Bounds on the spin states of a linear bridge between formally e_g¹ and e_g³ ions

The cluster has five orbitals and six electrons, with model parameters in eV:
- ion A: orbitals z² and x²−y² at ε = 3.4, with z² raised by 0.3; U = 4, J = 0.8
- ligand L: orbital z at ε = −4; U = 4
- ion B: orbitals z² and x²−y² at ε = −3, with z² raised by 0.3; U = 4, J = 0.8
Each atom has Σ εᵢnᵢ + U Σ nᵢ↑nᵢ↓, plus Kanamori's (U − 5J/2)nᵢnⱼ − 2J Sᵢ·Sⱼ + J(c†ᵢ↑c†ᵢ↓cⱼ↓cⱼ↑ + h.c.) for each pair of its orbitals. The hopping −t Σσ (c†ᵢσ cⱼσ + h.c.) has t = 0.6 for A(z²)–L(z) and B(z²)–L(z).

E(S) is this finite model's lowest energy with total spin S, measured from −1.3 eV, the rounded minimum without hopping. Which spin is lowest, and how much of the Hilbert space does a proof need?

Bounds are rounded outwards (lower ones down, upper ones up, after a tiny safety margin that can shift even round values). Differences and percentages come from the printed numbers, and those marked ≤ are rounded up.

Write n(s) for an atom with n electrons and spin s. The atomic multiplets used below are
- A: 1(1/2) at 3.4; 2(1) at 8.7; 2(0) at 10.3; 3(1/2) at 18.8
- L: 0(0) at 0; 1(1/2) at −4; 2(0) at −4
- B: 1(1/2) at −2.7; 2(0) at −2.554 and −0.846; 3(1/2) at −0.7; 4(0) at 4.6

Sort the states of spin S into classes by the multiplet on each atom. If a state's parts have lengths xₖ, then ⟨H⟩ ≥ Σ fₖxₖ² − 2Σ τₖₗxₖxₗ, where fₖ is class k's atomic energy and τₖₗ, for l < k, is the norm of the hopping between two classes. So this comparison matrix's lowest eigenvalue bounds E(S) from below. H also conserves the parity of the electron count in each of {A(z²), L(z), B(z²)}, A(x²−y²) and B(x²−y²), so each parity sector can have its own matrix, and E(S) is at least the least of their bounds. Numerically a lowest state lies in (odd, odd, even) for S = 0 and 1. There the matrix has 11 classes for S = 0 and 11 classes for S = 1.

class | A L B | f | τ to earlier rows, S = 0 | τ to earlier rows, S = 1 | x² at the bound, S = 1 | true weight
1 | 1(1/2) 2(0) 3(1/2) | 0 | – | – | 0.965 | 0.967
2 | 2(1) 2(0) 2(0) | 3.446 | no such state | – | 0.0007 | 0.0002
3 | 2(0) 2(0) 2(0) | 5.046 | – | no such state | – | –
4 | 2(1) 2(0) 2(0) | 5.154 | no such state | – | 0.0002 | 0.00005
5 | 1(1/2) 1(1/2) 4(0) | 5.3 | 0.600 to 1 | 0.600 to 1 | 0.012 | 0.012
6 | 2(1) 1(1/2) 3(1/2) | 5.3 | 0.735 to 1 | 0.735 to 1, 0.697 to 2, 0.483 to 4 | 0.019 | 0.018
7 | 2(0) 2(0) 2(0) | 6.754 | – | no such state | – | –
8 | 2(0) 1(1/2) 3(1/2) | 6.9 | 0.424 to 1, 0.697 to 3, 0.483 to 7 | 0.424 to 1 | 0.003 | 0.003
9 | 3(1/2) 2(0) 1(1/2) | 13.4 | – | – | <10⁻⁵ | <10⁻⁵
10 | 3(1/2) 1(1/2) 2(0) | 13.546 | 0.600 to 3, 0.342 to 9 | 0.600 to 2, 0.342 to 9 | <10⁻⁵ | <10⁻⁵
11 | 2(1) 0(0) 4(0) | 14.6 | no such state | 0.600 to 5, 0.849 to 6 | 0.0002 | 0.00008
12 | 3(1/2) 1(1/2) 2(0) | 15.254 | 0.600 to 7, 0.493 to 9 | 0.600 to 4, 0.493 to 9 | <10⁻⁵ | <10⁻⁵
13 | 2(0) 0(0) 4(0) | 16.2 | 0.600 to 5, 0.849 to 8 | no such state | – | –
14 | 3(1/2) 0(0) 3(1/2) | 19.4 | 0.735 to 6, 0.424 to 8, 0.493 to 10, 0.342 to 12 | 0.735 to 6, 0.424 to 8, 0.493 to 10, 0.342 to 12 | 0.00004 | 0.00004

With their entries unrounded, the matrices' lowest eigenvalues are at least −0.19139 and −0.19558. Next, keep all states below a cut in f. Alone they give an upper bound. Keeping their coupling to the rest, whose own block is replaced by floors from its comparison matrix, gives a lower bound. For S = 1 the cuts keep 4, 5, 17, 23 and 38 of 45 states. The last row is a verified diagonalization, and the others took 0.2 s in all.

method | E(0) | E(1)
classes by charge alone | ≥ −0.21368 | ≥ −0.20895
classes by multiplet | ≥ −0.19139 | ≥ −0.19558
classes by multiplet and parity | ≥ −0.19139 | ≥ −0.19558
cut at 1 eV | [−0.192, 0.001] | [−0.196, 0.001]
cut at 3 eV | [−0.192, 0.001] | [−0.196, 0.001]
cut at 6 eV | [−0.19139, −0.16469] | [−0.19238, −0.16577]
cut at 10 eV | [−0.19139, −0.18979] | [−0.19238, −0.19040]
cut at 16 eV | [−0.19139, −0.18979] | [−0.19238, −0.19158]
all states | [−0.191388, −0.191387] | [−0.192377, −0.192376]

For S = 1 the multiplet bound in the sector shown misses the last row's upper end by 0.003204 eV, or 1.7% of |E(1)|, which measures the gain from hopping. Making the true state's couplings between classes all negative changes nothing, so the slack comes from its parts not attaining the norms and floors. The ground state is a triplet, as the same diagonalization puts the spins not shown at or above 1.770 eV, and the singlet is 0.988 to 0.990 meV higher. Given its upper bound, the rows down to classes by multiplet already exclude the other spin shown.

With every hopping scaled, the bound by multiplet and parity and a numerical eigenvector give these brackets.

factor | E(0) | E(1) | width/|E(1)|
0.25 | [−0.01223, −0.01222] | [−0.01225, −0.01222] | ≤0.25%
0.5 | [−0.04868, −0.04867] | [−0.04896, −0.04874] | 0.45%
1.5 | [−0.41944, −0.41943] | [−0.439, −0.423] | 3.8%
2 | [−0.72165, −0.72164] | [−0.775, −0.734] | 5.6%